A lower bound worked in full for carbamic acid (CH₃NO₂), (4e, 4o)

The model geometry is planar Cs, with these bond lengths in Å: C–N 1.35; C–O1 1.35; C–O2 1.20; N–H1 1.00; N–H2 1.00; O1–H3 0.97. Angles: O1–C–N 111°, O2–C–N 126°, H1–N–C 119°, H2–N–C 120°, H3–O1–C 109°. Dihedrals: O1–C–N–H1 180°, H3–O1–C–N 180°. H is the Coulomb Hamiltonian of 4 electrons in the 4 natural orbitals of a ¹A′ CASSCF/cc-pVDZ solution, with 14 inner orbitals (12 a′, 2 a″) kept full.

Orbitals (Cs labels; main atomic weights):
1 (a′): σ(C–O1); O1 2p 60%, C 2p 23%
2 (a″): π(C–O2); O2 2p 75%, C 2p 20%
3 (a″): π*(C–N, C–O2); C 2p 54%, O2 2p 23%, non-valence 13%
4 (a′): σ*(C–O1); C 2p 32%, O1 2p 24%, C 2s 22%

With E_pq = Σ_σ a†_pσ a_qσ, and leaving out the constant energy of the nuclei and inner orbitals, H = Σ h_pq E_pq + ½ Σ (pq|rs)(E_pq E_rs − δ_qr E_ps). The integrals below, rounded to whole millihartrees (mEh), define this finite model, whose lower bounds say nothing about the continuum. Those not related to them by permutation symmetry are zero.
h₁₁ = −2317, h₂₂ = −1770, h₃₃ = −1275, h₄₄ = −1244, h₁₄ = 19, h₂₃ = −46
(11|11) = 793, (22|22) = 623, (33|33) = 572, (44|44) = 828, (11|22) = 329, (11|33) = 393, (11|44) = 780, (22|33) = 565, (22|44) = 365, (33|44) = 440
(12|12) = 4, (13|13) = 10, (14|14) = 211, (23|23) = 168, (24|24) = 7, (34|34) = 22
(11|14) = 97, (11|23) = −60, (12|13) = −5, (12|24) = −5, (12|34) = 6, (13|24) = 6, (13|34) = −13, (14|22) = −61, (14|23) = 9, (14|33) = −73, (14|44) = 71, (22|23) = 151, (23|33) = 91, (23|44) = −67, (24|34) = −11

Enclose its lowest singlet energy E by a trial state and a certificate short enough to check.

Energy bounds are rounded outwards (lower ones down, upper ones up), and floors on eigenvalues and the certificate's constant are rounded down. Gaps come from the printed energies.

The determinant Φ with occupations |2200⟩ has E₀ = 2h₁₁ + 2h₂₂ + (11|11) + (22|22) + 4(11|22) − 2(12|12) = −5450. These orthogonal functions have its spin:
E₃₂²Φ/2, with coupling to Φ (23|23) = 168, lies −2h₂₂ + 2h₃₃ − (22|22) + (33|33) − 4(11|22) + 4(11|33) + 2(12|12) − 2(13|13) = 1183 above it
E₄₁²Φ/2, with coupling to Φ (14|14) = 211, lies −2h₁₁ + 2h₄₄ − (11|11) + (44|44) − 4(11|22) + 4(22|44) + 2(12|12) − 2(24|24) = 2319 above it
On Φ and these, H − E₀ has the lower triangle [0; 168, 1183; 211, 0, 2319]. The coefficients 1, −0.14, −0.09 give E ≤ −5450 − 43.0493/1.0277 ≤ −5491.88. Full CI, which is numerically exact, gives E ≤ −5492.623, so the correlation energy E₀ − E is 42.623 mEh.

On 4 electrons, H is a sum over pairs of K = (h + h′)/3 + v, where h and h′ act on the pair's two electrons and v is their repulsion. A singlet has on average 3 singlet and 3 triplet pairs. Each costs at least K's lowest eigenvalue for its spin (the D condition). The normalized pair 11 has 2×(−2317)/3 + 793 = −751.7, and 12 has (−2317 − 1770)/3 + 329 ± 4. Here are K's blocks, as rounded lower triangles, each with a floor on its eigenvalues that was proved by exact elimination.
Singlet 11, 14, 22, 23, 33, 44: [−751.7; 146.1, −196.0; 4.0, −7.1, −557.0; −7.1, 12.0, 191.9, −282.0; 10.0, −18.4, 168.0, 107.0, −278.0; 211.0, 109.4, 7.0, −15.6, 22.0, −1.3] ≥ −828.5
Singlet 12, 13, 24, 34: [−1029.3; −80.3, −794.3; −59.7, 15.0, −632.7; 15.0, −79.7, −93.3, −377.7] ≥ −1061.3
Triplet 12, 13, 24, 34: [−1037.3; −70.3, −814.3; 49.7, −3.0, −646.7; −3.0, 53.7, −71.3, −421.7] ≥ −1063.6
Triplet 14: −618.0
Triplet 23: −618.0
So E ≥ −3×1061.3 − 3×1063.6 = −6374.7, a gap of 2069% of the correlation energy.

Holes give the Q condition. The full shell has the Fock elements F₁₁ = −2317 + 793 + 2×329 − 4 + 2×393 − 10 + 2×780 − 211 = 1255, F₂₂ = −1770 + 623 + 2×329 − 4 + 2×565 − 168 + 2×365 − 7 = 1192, F₃₃ = −1275 + 572 + 2×393 − 10 + 2×565 − 168 + 2×440 − 22 = 1893, F₄₄ = −1244 + 828 + 2×780 − 211 + 2×365 − 7 + 2×440 − 22 = 2514, F₁₄ = −63 and F₂₃ = −42, and the energy tr(h + F) = 248. Its 4 holes have −F for h and the same repulsion, and form 3 singlet and 3 triplet pairs.
Singlet 11, 14, 22, 23, 33, 44: [−43.7; 166.9, −265.3; 4.0, −7.1, −171.7; −7.1, 12.0, 233.3, −295.3; 10.0, −18.4, 168.0, 148.5, −690.0; 211.0, 130.1, 7.0, −15.6, 22.0, −848.0] ≥ −916.2
Singlet 12, 13, 24, 34: [−482.7; −51.0, −646.3; −45.0, 15.0, −863.3; 15.0, −65.0, −64.0, −1007.0] ≥ −1039.5
Triplet 12, 13, 24, 34: [−490.7; −41.0, −666.3; 35.0, −3.0, −877.3; −3.0, 39.0, −42.0, −1051.0] ≥ −1064.3
Triplet 14: at least −687.4
Triplet 23: at least −631.4
So E ≥ 248 − 3×1039.5 − 3×1064.3 = −6063.4, a gap of 1339%.

Subtracting squares first does better. Let γ_pq = ⟨E_pq⟩ and Γ_pq,rs = Σ_στ ⟨a†_pσ a†_qτ a_sτ a_rσ⟩ = Γ_qp,sr = Γ_rs,pq in a real state, so that ⟨H⟩ = Σ h_pq γ_pq + ½ Σ (pr|qs) Γ_pq,rs. ‖B‖² is ⟨B†B⟩ summed over any spin components, P†_pq = a†_p↑a†_q↓ + a†_q↑a†_p↓ (one term if p = q), and σ_pq = a†_p σ a_q with Pauli's matrices.
s₁ = ‖P†₂₂ + 0.3P†₂₃ + 0.14P†₃₃‖² = 1.1996 − 1.09γ₂₂ − 0.1096γ₃₃ − 0.684γ₂₃ + 0.5Γ₂₂,₂₂ + 0.09Γ₂₃,₂₃ + 0.09Γ₂₃,₃₂ + 0.0098Γ₃₃,₃₃ + 0.6Γ₂₂,₂₃ + 0.14Γ₂₂,₃₃ + 0.084Γ₂₃,₃₃
s₂ = ‖P†₁₄ + 0.99P†₁₁ + 0.09P†₄₄‖² = 2.9882 − 1.9801γ₁₁ − 1.0081γ₄₄ − 2.16γ₁₄ + 0.49005Γ₁₁,₁₁ + Γ₁₄,₁₄ + Γ₁₄,₄₁ + 0.00405Γ₄₄,₄₄ + 1.98Γ₁₁,₁₄ + 0.0891Γ₁₁,₄₄ + 0.18Γ₁₄,₄₄
s₃ = ‖σ₁₄ − 0.09σ₄₁ − 0.01σ₃₂‖² = 0.0243γ₁₁ + 0.0003γ₂₂ + 3γ₄₄ − 2.0162Γ₁₄,₁₄ − 1.0081Γ₁₄,₄₁ − 0.0002Γ₂₃,₂₃ − 0.0001Γ₂₃,₃₂ + 0.54Γ₁₁,₄₄ + 0.04Γ₁₂,₃₄ + 0.02Γ₁₂,₄₃ − 0.0036Γ₁₃,₂₄ − 0.0018Γ₁₃,₄₂
s₄ = ‖σ₂₂ + 0.2σ₁₄‖² = 3γ₂₂ + 0.12γ₄₄ − 0.08Γ₁₄,₁₄ − 0.04Γ₁₄,₄₁ − 3Γ₂₂,₂₂ − 0.8Γ₁₂,₂₄ − 0.4Γ₁₂,₄₂
s₅ = ‖P†₁₁ + 0.65P†₂₂‖² = 1.4225 − γ₁₁ − 0.4225γ₂₂ + 0.5Γ₁₁,₁₁ + 0.21125Γ₂₂,₂₂ + 0.65Γ₁₁,₂₂
s₆ = ‖E₁₄ + 0.09E₄₁ + 0.03E₂₃ + 0.03E₃₂‖² = 0.0081γ₁₁ + 0.0009γ₂₂ + 0.0009γ₃₃ + γ₄₄ + 1.0081Γ₁₄,₄₁ + 0.0018Γ₂₃,₃₂ + 0.18Γ₁₁,₄₄ + 0.0654Γ₁₂,₄₃ + 0.0654Γ₁₃,₄₂ + 0.0018Γ₂₂,₃₃
s₇ = ‖E₁₂ − 0.87E₁₃‖² = γ₂₂ + 0.7569γ₃₃ − 1.74γ₂₃ + Γ₁₂,₂₁ + 0.7569Γ₁₃,₃₁ − 1.74Γ₁₂,₃₁
s₈ = ‖P†₁₁ − P†₁₄ + 0.1P†₄₄‖² = 3.01 − 2γ₁₁ − 1.01γ₄₄ + 2.2γ₁₄ + 0.5Γ₁₁,₁₁ + Γ₁₄,₁₄ + Γ₁₄,₄₁ + 0.005Γ₄₄,₄₄ − 2Γ₁₁,₁₄ + 0.1Γ₁₁,₄₄ − 0.2Γ₁₄,₄₄
s₉ = ‖E₂₃ + 0.14E₃₂ − 0.04E₁₄ + 0.02E₄₁‖² = 0.0004γ₁₁ + 0.0196γ₂₂ + γ₃₃ + 0.0016γ₄₄ + 0.002Γ₁₄,₄₁ + 1.0196Γ₂₃,₃₂ − 0.0016Γ₁₁,₄₄ + 0.0288Γ₁₂,₄₃ − 0.0744Γ₁₃,₄₂ + 0.28Γ₂₂,₃₃

In ⟨H⟩ − 644s₁ − 157s₂ − 278.5s₃ − 11s₄ − 3.2s₅ − 146s₆ − 5.4s₇ − 13s₈ − 64s₉, these coefficients change:
constant: −1.1996×644 − 2.9882×157 − 1.4225×3.2 − 3.01×13 ≥ −1285.38
γ₁₁: −2317 + 1.9801×157 − 0.0243×278.5 + 3.2 − 0.0081×146 + 2×13 − 0.0004×64 ≈ −1984.9
γ₂₂: −1770 + 1.09×644 − 0.0003×278.5 − 3×11 + 0.4225×3.2 − 0.0009×146 − 5.4 − 0.0196×64 ≈ −1106.56
γ₃₃: −1275 + 0.1096×644 − 0.0009×146 − 0.7569×5.4 − 64 ≈ −1272.64
γ₄₄: −1244 + 1.0081×157 − 3×278.5 − 0.12×11 − 146 + 1.01×13 − 0.0016×64 ≈ −2055.52
γ₁₄: 38 + 2.16×157 − 2.2×13 = 348.52
γ₂₃: −92 + 0.684×644 + 1.74×5.4 ≈ 357.89
Γ₁₁,₁₁: 396.5 − 0.49005×157 − 0.5×3.2 − 0.5×13 ≈ 311.46
Γ₁₂,₂₁: 4 − 5.4 = −1.4
Γ₁₃,₃₁: 10 − 0.7569×5.4 ≈ 5.91
Γ₁₄,₁₄: 780 − 157 + 2.0162×278.5 + 0.08×11 − 13 ≈ 1172.39
Γ₁₄,₄₁: 211 − 157 + 1.0081×278.5 + 0.04×11 − 1.0081×146 − 13 − 0.002×64 ≈ 174.89
Γ₂₂,₂₂: 311.5 − 0.5×644 + 3×11 − 0.21125×3.2 ≈ 21.82
Γ₂₃,₂₃: 565 − 0.09×644 + 0.0002×278.5 ≈ 507.1
Γ₂₃,₃₂: 168 − 0.09×644 + 0.0001×278.5 − 0.0018×146 − 1.0196×64 ≈ 44.55
Γ₃₃,₃₃: 286 − 0.0098×644 ≈ 279.69
Γ₄₄,₄₄: 414 − 0.00405×157 − 0.005×13 ≈ 413.3
Γ₁₁,₁₄: 194 − 1.98×157 + 2×13 = −90.86
Γ₁₁,₂₂: 4 − 0.65×3.2 = 1.92
Γ₁₁,₄₄: 211 − 0.0891×157 − 0.54×278.5 − 0.18×146 − 0.1×13 + 0.0016×64 ≈ 19.14
Γ₁₂,₂₄: −10 + 0.8×11 = −1.2
Γ₁₂,₃₁: −10 + 1.74×5.4 ≈ −0.6
Γ₁₂,₃₄: 12 − 0.04×278.5 = 0.86
Γ₁₂,₄₂: −122 + 0.4×11 = −117.6
Γ₁₂,₄₃: 18 − 0.02×278.5 − 0.0654×146 − 0.0288×64 ≈ 1.04
Γ₁₃,₂₄: 12 + 0.0036×278.5 ≈ 13
Γ₁₃,₄₂: 18 + 0.0018×278.5 − 0.0654×146 + 0.0744×64 ≈ 13.71
Γ₁₄,₄₄: 142 − 0.18×157 + 0.2×13 = 116.34
Γ₂₂,₂₃: 302 − 0.6×644 = −84.4
Γ₂₂,₃₃: 168 − 0.14×644 − 0.0018×146 − 0.28×64 ≈ 59.66
Γ₂₃,₃₃: 182 − 0.084×644 ≈ 127.9
Sharing each, unrounded, among its equal moments gives new integrals, and a new K.
Singlet 11, 14, 22, 23, 33, 44: [−700.34; 17.90, 0.47; 1.92, −7.07, −694.06; −7.07, 12.00, 24.68, −241.42; 10.00, −18.38, 59.66, 174.80, −289.05; 19.14, 164.41, 7.00, −15.56, 22.00, −543.75] ≥ −702.97
Singlet 12, 13, 24, 34: [−702.89; −0.65, −686.93; −1.31, 13.36, −682.03; 0.95, −27.91, −18.35, −647.39] ≥ −702.99
Triplet 12, 13, 24, 34: [−700.09; −0.05, −698.76; 0.11, −0.36, −696.03; −0.09, 1.91, 3.65, −691.39] ≥ −700.11
Triplet 14: at least −349.31
Triplet 23: at least −330.52
So E ≥ −1285.38 − 3×702.99 − 3×700.11 = −5494.68, a gap of 4.8%, and with the short trial state −5494.68 ≤ E ≤ −5491.88.

What each square buys, with the weights optimized afresh each time:
square | E ≥ with those up to it | E ≥ with all but it
s₁ | −5680.9 | −5778
s₂ | −5571.9 | −5637.1
s₃ | −5516.7 | −5531.0
s₄ | −5505.1 | −5512.1
s₅ | −5501.8 | −5498.6
s₆ | −5499.6 | −5498.2
s₇ | −5497.3 | −5498.9
s₈ | −5496.2 | −5497.2
s₉ | −5494.4 | −5496.2

A semidefinite program over all squares of aa, a†a† and a†a (DQG) certifies −5492.967 (a gap of 0.81%, in 0.02 s). Adding T1 and T2′, the sums of two squares of cubic operators whose three-electron terms cancel, gives −5492.624 (within 0.002 mEh).